Density-matrix bounds for fluoroallene (H₂CCCHF) as it twists about C1–C3, (6e, 6o)

The model geometry is Cs, with these bond lengths in Å: C1–C2 1.29; C2–C3 1.30; C3–F 1.35; C1–H1, C1–H2 1.08; C3–H3 1.08. Angles: C1–C2–C3 180°, F–C3–C2 123°, H1–C1–C2 122°, H3–C3–C2 125°. Dihedrals: H1–C1–C3–F −91°, H3–C3–C1–H1 89°. From there the two halves turn rigidly about C1–C3, until the dihedral H1–C1–C3–F is θ = 0°, 30°, 60°, 90°, 120°, 150° and 180°. At each point H is the Coulomb Hamiltonian of 6 electrons in the 6 natural orbitals of a singlet CASSCF/cc-pVDZ solution, with 12 inner orbitals kept full. This finite model is defined by its integrals in double precision, and its lower bounds say nothing about the continuum.

Orbitals at 90° (main atomic weights):
1: σ(C1–C2); C1 2p 39%, C2 2p 27%, C2 2s 22%
2: π(C1–C2); C1 2p 50%, C2 2p 48%
3: π(C2–C3); C3 2p 49%, C2 2p 48%
4: π*(C2–C3); C2 2p 48%, C3 2p 47%
5: π*(C1–C2); C1 2p 50%, C2 2p 48%
6: σ*(C1–C2); C2 2s 36%, C1 2p 25%, C1 2s 24%

E(θ) is H's lowest singlet eigenvalue, in millihartree (mEh) from −214.714 hartree. The correlation energy will mean its depth below the restricted Hartree–Fock solution of H that is reached from Φ, the closed-shell determinant of these orbitals with most weight in that state. How do the lower bounds hold up along this path, and do MP2 or coupled cluster fall below them?

Energy bounds are rounded outwards (lower ones down, upper ones up), and MP2, CCSD and CCSD(T) energies towards E. The bounds' gaps, and the percentages that follow, come from the printed numbers.

⟨H⟩ is linear in the one- and two-electron density matrices (the moments), so its minimum under conditions that every state obeys is a lower bound, here certified in interval arithmetic. The minimizing moments are called the optimum. With annihilators a, occupations n = a†a and their total N, ⟨B†B⟩ ≥ 0 for any linear combination B of monomials aa (D), a†a† (Q) or a†a (G). For aaa (T1) or a†aa (T2), the three-electron terms cancel in ⟨B†B + BB†⟩ ≥ 0. The moments are spin-invariant, and obey the sum rules ⟨X(N − 6)⟩ = ⟨XS_z⟩ = 0 for X = 1 or a†a.

Full CI gives the trial state Ψ, which is numerically exact, so the gaps below are the lower bounds' own slack.
θ | natural occupations | weight of Φ | correlation energy | E ≤
0° | 1.98 1.92 1.08 0.92 0.08 0.02 | 0.50 | 126 | 8.945
30° | 1.98 1.93 1.86 0.14 0.07 0.02 | 0.89 | 89.6 | −34.240
60° | 1.98 1.93 1.91 0.09 0.07 0.02 | 0.92 | 84.0 | −70.892
90° | 1.98 1.93 1.93 0.07 0.07 0.02 | 0.92 | 82.6 | −82.980
120° | 1.98 1.93 1.91 0.09 0.07 0.02 | 0.92 | 84.2 | −69.179
150° | 1.98 1.93 1.86 0.15 0.07 0.02 | 0.89 | 90.3 | −31.052
180° | 1.98 1.92 1.08 0.92 0.08 0.02 | 0.50 | 126 | 8.942

Lower bounds, with each gap as a share of the correlation energy:
θ | DQ | DQG | DQG+T1 | DQG+T1+T2
0° | −114.9 (98%) | −0.28 (7.3%) | 7.758 (0.94%) | 8.821 (0.098%)
30° | −186.7 (170%) | −41.21 (7.8%) | −35.506 (1.4%) | −34.383 (0.16%)
60° | −231.0 (191%) | −76.72 (6.9%) | −71.970 (1.3%) | −71.018 (0.15%)
90° | −244.7 (196%) | −88.52 (6.7%) | −84.032 (1.3%) | −83.104 (0.15%)
120° | −229.1 (190%) | −75.05 (7.0%) | −70.262 (1.3%) | −69.305 (0.15%)
150° | −182.5 (168%) | −38.15 (7.9%) | −32.338 (1.4%) | −31.198 (0.16%)
180° | −114.9 (98%) | −0.28 (7.3%) | 7.753 (0.94%) | 8.817 (0.099%)
mean seconds | 0.2 | 0.3 | 0.5 | 2.8

Next is the DQG optimum, uncertified. An eigenvalue is the least value of a condition's mean square over B with coefficients of norm 1 (– if above −10⁻⁵).
θ | DQG gap | largest difference from Ψ's occupations | T1 eigenvalue | T2 eigenvalue | gap closed by T1
0° | 9.225 | 0.019 | −0.0066 | −0.0096 | 87%
30° | 6.97 | 0.017 | −0.0070 | −0.011 | 82%
60° | 5.828 | 0.0097 | −0.0065 | −0.0099 | 82%
90° | 5.54 | 0.0063 | −0.0061 | −0.0093 | 81%
120° | 5.871 | 0.010 | −0.0065 | −0.0099 | 82%
150° | 7.098 | 0.018 | −0.0071 | −0.011 | 82%
180° | 9.222 | 0.019 | −0.0066 | −0.0096 | 87%

At 0°, where the DQG gap is largest in mEh, Ψ has the leading weights |222000⟩ 0.502, |220200⟩ 0.423, |211110⟩ 0.048 (digits are occupations of that point's natural orbitals, in order). The DQG optimum violates T2, for example on orbitals 1 [σ(C1–C2)], 2 [π(C–C)], 5 [π*(C–C)] and 6 [σ*(C1–C2)]. Take B₁ = a†₅↓a₆↑a₂↑ and B₂ = a†₆↓a₆↑a₁↑ (braces are anticommutators).
rounded mean of | Ψ | DQG
{B₁†, B₁} = n₂↑(1−n₅↓)n₆↑ + (1−n₂↑)n₅↓(1−n₆↑) = n₅↓ − n₂↑n₅↓ + n₂↑n₆↑ − n₅↓n₆↑ | 0.0345 | 0.0322
{B₂†, B₂} = n₁↑n₆↑(1−n₆↓) + (1−n₁↑)(1−n₆↑)n₆↓ | 0.0042 | 0.0004
{B₁†, B₂} = −[n₆↑ + (1−n₆↑)]a†₂↑a†₆↓a₅↓a₁↑ = −a†₂↑a†₆↓a₅↓a₁↑ | −0.0088 | −0.0097
In the last column the cross term's size exceeds the Cauchy–Schwarz limit √(0.0322×0.0004) = 0.0036. For B = B₁ + 3B₂, ⟨B†B + BB†⟩ = 0.0322 + 9×0.0004 − 6×0.0097 = −0.0224, against 0.0195 in Ψ. Alone, this 2×2 block gives E ≥ 0.51, closing 8.6% of the gap.

That optimum also violates T1, for example on orbitals 1 [σ(C1–C2)], 2 [π(C–C)] and 6 [σ*(C1–C2)]. Take B₁ = a₆↑a₂↓a₂↑ and B₂ = a₆↑a₁↓a₁↑.
rounded mean of | Ψ | DQG
{B₁†, B₁} = n₂↑n₂↓n₆↑ + (1−n₂↑)(1−n₂↓)(1−n₆↑) = 1 − n₂↑ − n₂↓ − n₆↑ + n₂↑n₂↓ + n₂↑n₆↑ + n₂↓n₆↑ | 0.0184 | 0.0203
{B₂†, B₂} = n₁↑n₁↓n₆↑ + (1−n₁↑)(1−n₁↓)(1−n₆↑) | 0.0004 | −0.0002
{B₁†, B₂} = [n₆↑ + (1−n₆↑)]a†₂↑a†₂↓a₁↓a₁↑ = a†₂↑a†₂↓a₁↓a₁↑ | 0.0021 | 0.0066
The last column's −0.0002 for B₂ is already impossible, and the cross term makes it worse. For B = B₁ − 2B₂, ⟨B†B + BB†⟩ = 0.0203 − 4×0.0002 − 4×0.0066 = −0.0069, against 0.0116 in Ψ. Alone, this 2×2 block gives E ≥ 0.00, closing 3.0% of the gap.

At 90°, Ψ has the leading weights |222000⟩ 0.922, |220200⟩ 0.034, |202020⟩ 0.027. The DQG optimum violates T2, for example on orbitals 2 [π(C1–C2)], 3 [π(C2–C3)], 4 [π*(C2–C3)] and 5 [π*(C1–C2)]. Take B₁ = a†₄↓a₅↑a₃↑ and B₂ = a†₄↓a₄↑a₂↑.
rounded mean of | Ψ | DQG
{B₁†, B₁} = n₃↑(1−n₄↓)n₅↑ + (1−n₃↑)n₄↓(1−n₅↑) = n₄↓ − n₃↑n₄↓ + n₃↑n₅↑ − n₄↓n₅↑ | 0.0664 | 0.0644
{B₂†, B₂} = n₂↑n₄↑(1−n₄↓) + (1−n₂↑)(1−n₄↑)n₄↓ | 0.0015 | −0.0006
{B₁†, B₂} = [(1−n₄↓) + n₄↓]a†₃↑a†₅↑a₄↑a₂↑ = a†₃↑a†₅↑a₄↑a₂↑ | −0.0079 | −0.0120
The last column's −0.0006 for B₂ is already impossible, and the cross term makes it worse. For B = B₁ + 4B₂, ⟨B†B + BB†⟩ = 0.0644 − 16×0.0006 − 8×0.0120 = −0.0412, against 0.0272 in Ψ. Alone, this 2×2 block gives E ≥ −88.23, closing 5.2% of the gap.

That optimum also violates T1, for example on orbitals 2 [π(C1–C2)], 3 [π(C2–C3)], 4 [π*(C2–C3)] and 5 [π*(C1–C2)]. Take B₁ = a₄↓a₄↑a₂↑ and B₂ = a₅↑a₄↓a₃↑.
rounded mean of | Ψ | DQG
{B₁†, B₁} = n₂↑n₄↑n₄↓ + (1−n₂↑)(1−n₄↑)(1−n₄↓) = 1 − n₂↑ − n₄↑ − n₄↓ + n₂↑n₄↑ + n₂↑n₄↓ + n₄↑n₄↓ | 0.0664 | 0.0680
{B₂†, B₂} = n₃↑n₄↓n₅↑ + (1−n₃↑)(1−n₄↓)(1−n₅↑) | 0.0012 | −0.0005
{B₁†, B₂} = −[n₄↓ + (1−n₄↓)]a†₂↑a†₄↑a₅↑a₃↑ = −a†₂↑a†₄↑a₅↑a₃↑ | 0.0079 | 0.0120
The last column's −0.0005 for B₂ is already impossible, and the cross term makes it worse. For B = B₁ − 4B₂, ⟨B†B + BB†⟩ = 0.0680 − 16×0.0005 − 8×0.0120 = −0.0360, against 0.0224 in Ψ. Alone, this 2×2 block gives E ≥ −88.31, closing 3.8% of the gap.

MP2, CCSD (iterated from the CISD amplitudes) and CCSD(T) are floating-point values for the same H, on the restricted Hartree–Fock solution that Φ relaxes to. A value below a lower bound is marked with the first rung that shows it. Unmarked values lie above E.
θ | HOMO–LUMO gap (hartree) | MP2 | CCSD | CCSD(T)
0° | 0.32 | 82.1 | 6.6 < DQG+T1 | 4.3 < DQG+T1
30° | 0.48 | −1.0 | −34.123 | −34.189
60° | 0.59 | −43.1 | −70.766 | −70.797
90° | 0.67 | −56.4 | −82.855 | −82.882
120° | 0.59 | −41.2 | −69.053 | −69.085
150° | 0.48 | 2.8 | −30.939 | −31.011
180° | 0.32 | 82.0 | 6.6 < DQG+T1 | 4.3 < DQG+T1
CCSD is below this H's exact energy at 0° and 180°, at 0° by at least 8.821 − 6.6 = 2.221 mEh (1.8% of the correlation energy). CCSD(T) is below this H's exact energy at 0° and 180°, at 0° by at least 8.821 − 4.3 = 4.521 mEh (3.6% of the correlation energy).

One point's lower bound and another's upper bound enclose E(0°) − E(90°), which the trial energies put at 91.925.
conditions | at least | at most | width over that
DQG | −0.28 − (−82.980) = 82.7 | 8.945 − (−88.52) = 97.465 | 16%
DQG+T1 | 7.758 − (−82.980) = 90.738 | 8.945 − (−84.032) = 92.977 | 2.4%
DQG+T1+T2 | 8.821 − (−82.980) = 91.801 | 8.945 − (−83.104) = 92.049 | 0.27%
DQG proves that 90° is the lowest of these points in this orbital space, whereas DQ cannot rule out 0°, 30°, 60°, 120°, 150° or 180°.